The scattering length of the potential e^(−r)/(r(1 + r)) in the s wave, bounded by its Born series

In the continuum in three dimensions, H = −∇² + g v(r) (ħ = 1, mass ½), with v(r) = e^(−r)/(r(1 + r)). At zero energy and ℓ = 0 the radial function R approaches 1 − a/r. How tightly do N Born terms confine a at g = 30 and g = −2.6, and what changes with ℓ = 1?

Bounds are rounded outwards (lower ones down, upper ones up), as is the limit on the eigenvalues x, but coefficients in formulas go to the nearest. Percentages, except shares of μ, come from the printed numbers.

In the Born series a = m₀g − m₁g² + m₂g³ − …, each order inserts v and the zero-energy Green function 1/max(r, s) once more. Piecewise Taylor polynomials enclose these nested integrals in 0.3 s:

m₀ = ∫ r² v dr ≈ 0.4036526
m₁ ≈ 0.1144073, m₂ ≈ 0.03816303, m₃ ≈ 0.01313315, m₄ ≈ 0.004553080, m₅ ≈ 0.001581480, m₆ ≈ 0.0005495914

These are moments of a positive measure μ on the eigenvalues x of the Birman–Schwinger kernel K = √v (−∇²)⁻¹ √v, and a = ∫ g dμ/(1 + gx). Here Tr K ≈ 0.59635 and Tr K² ≈ 0.13268, which exceeds each x², so 0 < x < 1/2.7. For g > −2.7, Jensen's inequality for dμ shows that 0.403653g/(1 + 0.283430g) is below a for repulsion and above it for attraction. For x dμ it gives a ≤ 0.403653g − 0.114407g²/(1 + 0.333572g). For (1 − 2.7x)dμ, whose mean is (m₁ − 2.7m₂)/(m₀ − 2.7m₁) ≈ 0.119966, it gives a ≥ 0.140148g/(1 + 0.119966g) + 0.263505g/(1 + 10g/27). With m₀m₂ − m₁² ≈ 0.0023156, m₀m₃ − m₁m₂ ≈ 0.00093510 and m₁m₃ − m₂² ≈ 0.000046112, the two-point Gauss rule sharpens the first formula to (0.403653g + 0.0486002g²)/(1 + 0.403831g + 0.0199137g²). Decimals are shown rounded, while these formulas, the Born sums and the bounds use unrounded ones. The tables use such rules for N moments, fixing nodes at the ends of the range as needed (Radau, Lobatto), and gaps are relative to a as found by direct integration.

At g = 30 the series diverges, its radius being below m₀/m₁ ≈ 3.528:
N | Born sum | lower | upper | gap
1 | 12.11 | 0.99 | 12.2 | 583%
2 | −90.86 | 1.27 | 3.61 | 122%
3 | 939.5 | 1.56 | 2.76 | 62%
4 | −9698 | 1.79 | 2.46 | 35%
5 | 100900 | 1.82 | 1.991 | 8.9%
6 | −1052000 | 1.909 | 1.979 | 3.6%
7 | 1.097×10⁷ | 1.9115 | 1.9254 | 0.72%
Direct integration (uncertified) gives 1.9215, so the upper bound has 80% of the slack at N = 4.

At g = −2.6 the sector has no bound state, since 2.6 < 2.7:
N | Born sum | lower | upper | gap
1 | −1.049 | −28.4 | −1.04 | 314%
2 | −1.823 | −22.0 | −3.98 | 207%
3 | −2.494 | −19.1 | −6.87 | 140%
4 | −3.094 | −16.70 | −8.51 | 94%
5 | −3.635 | −11.54 | −8.690 | 33%
6 | −4.123 | −9.08 | −8.70664 | 4.3%
7 | −4.565 | −8.725 | −8.707323 | 0.20%
Direct integration (uncertified) gives −8.707356, so the four-term sum misses by 64% and the Gauss rule by 2.3%.

With ℓ = 1, R approaches r − a/r²:
m₀ = ∫ r⁴ v dr/3 ≈ 0.4678842
m₁ ≈ 0.009382756, m₂ ≈ 0.0003975270, m₃ ≈ 0.00002116664
Now Tr K ≈ 0.19878 and Tr K² ≈ 0.0059666, so 0 < x < 1/12.9. For g > −12.9, 0.412049g/(1 + 0.0122667g) + 0.0558348g/(1 + 10g/129) ≤ a ≤ 0.467884g − 0.00938276g²/(1 + 0.0423678g). At g = 30 that is 9.53 ≤ a ≤ 10.32, around the integrated 9.936, a gap of 8.0% instead of 62%. The Gauss rule (0.467884g + 0.0201041g²)/(1 + 0.0630217g + 0.000414185g²) gives a ≥ 9.845. Numerically, the largest x is 1/15.83 instead of 1/2.877, and its share of μ 15% instead of 77%.